Certifying the spin gap of a complete bipartite graph of 3 and 4 sites in the Hubbard model

The seven sites have one orbital each, and the 12 bonds are 3–4, 1–4, 1–5, 1–6, 1–7, 2–4, 2–5, 2–6, 2–7, 3–5, 3–6 and 3–7. The Hamiltonian is H = −t Σ hᵢⱼ + U Σ nᵢ↑nᵢ↓, where hᵢⱼ = Σσ (c†ᵢσ cⱼσ + h.c.) hops along a bond. Here t = 1 and U = 2, so energies are in units of t.

For six electrons in this finite lattice model, E(S) is the lowest energy with total spin S. Which spin lies lowest, and by how much?

Bounds are rounded outwards (lower ones down, upper ones up). Gaps and percentages come from the rounded numbers.

The one-electron levels are ±3.464 and 0 (five times), so six free electrons leave an open shell, with four in the five orbitals at 0.

S | multiplets | free electrons | E(S) ≤ (numerical eigenvector)
0 | 490 | −6.93 | −5.7214
1 | 588 | −6.93 | −5.7714
2 | 140 | −6.93 | −5.7215
3 | 7 | −3.46 | −3.4641

The trial states suggest Δ = E(2) − E(1) ≈ 0.0499, but a positive lower bound on Δ needs a lower bound on E(2) above −5.7714. We minimize ⟨H⟩ over moments for which ⟨A†B⟩ is a positive semidefinite matrix, and verify the dual solution in interval arithmetic. The sector enters as ⟨A†Z⟩ = 0 for Z = Σnᵢ − 6 and the total Sᶻ − S and S⁺, which annihilate a multiplet's top state. Operators that lead to an impossible sector are set to annihilate the state. Moments are averaged over the 144 permutations of the sites that preserve H. Rung 0 draws A and B from 1, cᵢσ, nᵢ, nᵢ↑nᵢ↓, cᵢ↑cᵢ↓ and the spins Sᵢ, and each later rung adds a family, all together with adjoints, spin-rotated images and i ↔ j.

rung | added | moments | seconds | E(1) ≥ | E(2) ≥ | Δ ≥ | Δ ≤
0 | – | 39 and 39 | 0.1 | −6.9283 | −6.9283 | −1.1569 | 1.2068
1 | nᵢ↓cᵢ↑ on the 7 sites | 53 and 53 | 0.2 | −6.3060 | −5.8134 | −0.0420 | 0.5845
2 | Sᶻᵢcⱼ↑ + S⁻ᵢcⱼ↓ on the 12 bonds | 89 and 89 | 0.3 | −6.0331 | −5.8011 | −0.0297 | 0.3116
3 | Sᶻᵢcₖ↑ + S⁻ᵢcₖ↓ on the 9 pairs i, k two bonds apart | 133 and 133 | 0.5 | −5.8726 | −5.7463 | 0.0251 | 0.1511
4 | c†ⱼ↓cᵢ↑cᵢ↓ on the 12 bonds | 179 and 179 | 0.9 | −5.8721 | −5.7447 | 0.0267 | 0.1506
5 | c†c and cc on all 21 pairs (the D, Q and G conditions) | 206 and 206 | 1.5 | −5.7885 | −5.7216 | 0.0498 | 0.0670
6 | nᵢcⱼ↑ on the 12 bonds | 254 and 254 | 2.2 | −5.7862 | −5.7216 | 0.0498 | 0.0647

Rung 3 is the first to prove Δ > 0, and the last bracket is 30% as wide as the expected gap. For the other spins, rung 6 gives E(0) ≥ −5.8265 and a certified diagonalization gives E(3) ≥ −3.4642. That doesn't exclude them all. Here the sectors are small enough for verified Cholesky factorizations of H − E. With the numerical eigenvectors they give −5.7715 ≤ E(1) ≤ −5.7714 and −5.7216 ≤ E(2) ≤ −5.7215, so 0.0498 ≤ Δ ≤ 0.0500. They also give E(S) ≥ −5.7215 for every remaining spin, so the ground state is a triplet. The differences of each rung's two lower bounds, 0.4926, 0.2320, 0.1263, 0.1274, 0.0669 and 0.0646 from rung 1 on, are only estimates. At rung 6, a rotation-invariant mixture with only ⟨S²⟩ ≥ 6 has 123 moments and gives E(2) ≥ −5.7358, a loss of 0.0142. Keeping Sᶻ = 2 but dropping the condition on S⁺ gives −5.7216, with no loss at these digits.

Some uncertified moments at rung 6, beside the symmetry-averaged trial states', are:

moment | S = 1, optimum | S = 1, trial | S = 2, optimum | S = 2, trial
⟨Sᶻ₁⟩ | 0.039 | −0.100 | 0.154 | 0.154
⟨Sᶻ₄⟩ | 0.221 | 0.325 | 0.385 | 0.385
⟨h₁₄⟩ | 0.558 | 0.561 | 0.562 | 0.562
electrons per orbital at −3.464 | 1.945 | 1.963 | 1.958 | 1.958
electrons per orbital at 0.000 | 0.808 | 0.803 | 0.806 | 0.806
electrons per orbital at 3.464 | 0.013 | 0.019 | 0.011 | 0.011

For other values of U the first rungs give these lower bounds on Δ.

U | E(1) ≤ | E(2) ≤ | difference | rung 1 | rung 2 | rung 3 | rung 4 | rung 5 | rung 6
−8 | −21.094 | −13.956 | 7.138 | 6.912 | 6.972 | 7.041 | 7.052 | 7.137 | 7.137
−2 | −10.076 | −8.506 | 1.570 | 1.522 | 1.532 | 1.556 | 1.558 | 1.569 | 1.569
1 | −6.298 | −6.280 | 0.018 | −0.005 | 0.000 | 0.012 | 0.012 | 0.017 | 0.017
4 | −4.963 | −4.885 | 0.078 | −0.267 | −0.210 | −0.047 | −0.038 | 0.076 | 0.076
8 | −4.131 | −4.045 | 0.086 | −0.698 | −0.420 | −0.233 | −0.211 | 0.071 | 0.071
16 | −3.528 | −3.553 | −0.025 | −1.078 | −0.617 | −0.449 | −0.419 | −0.060 | −0.060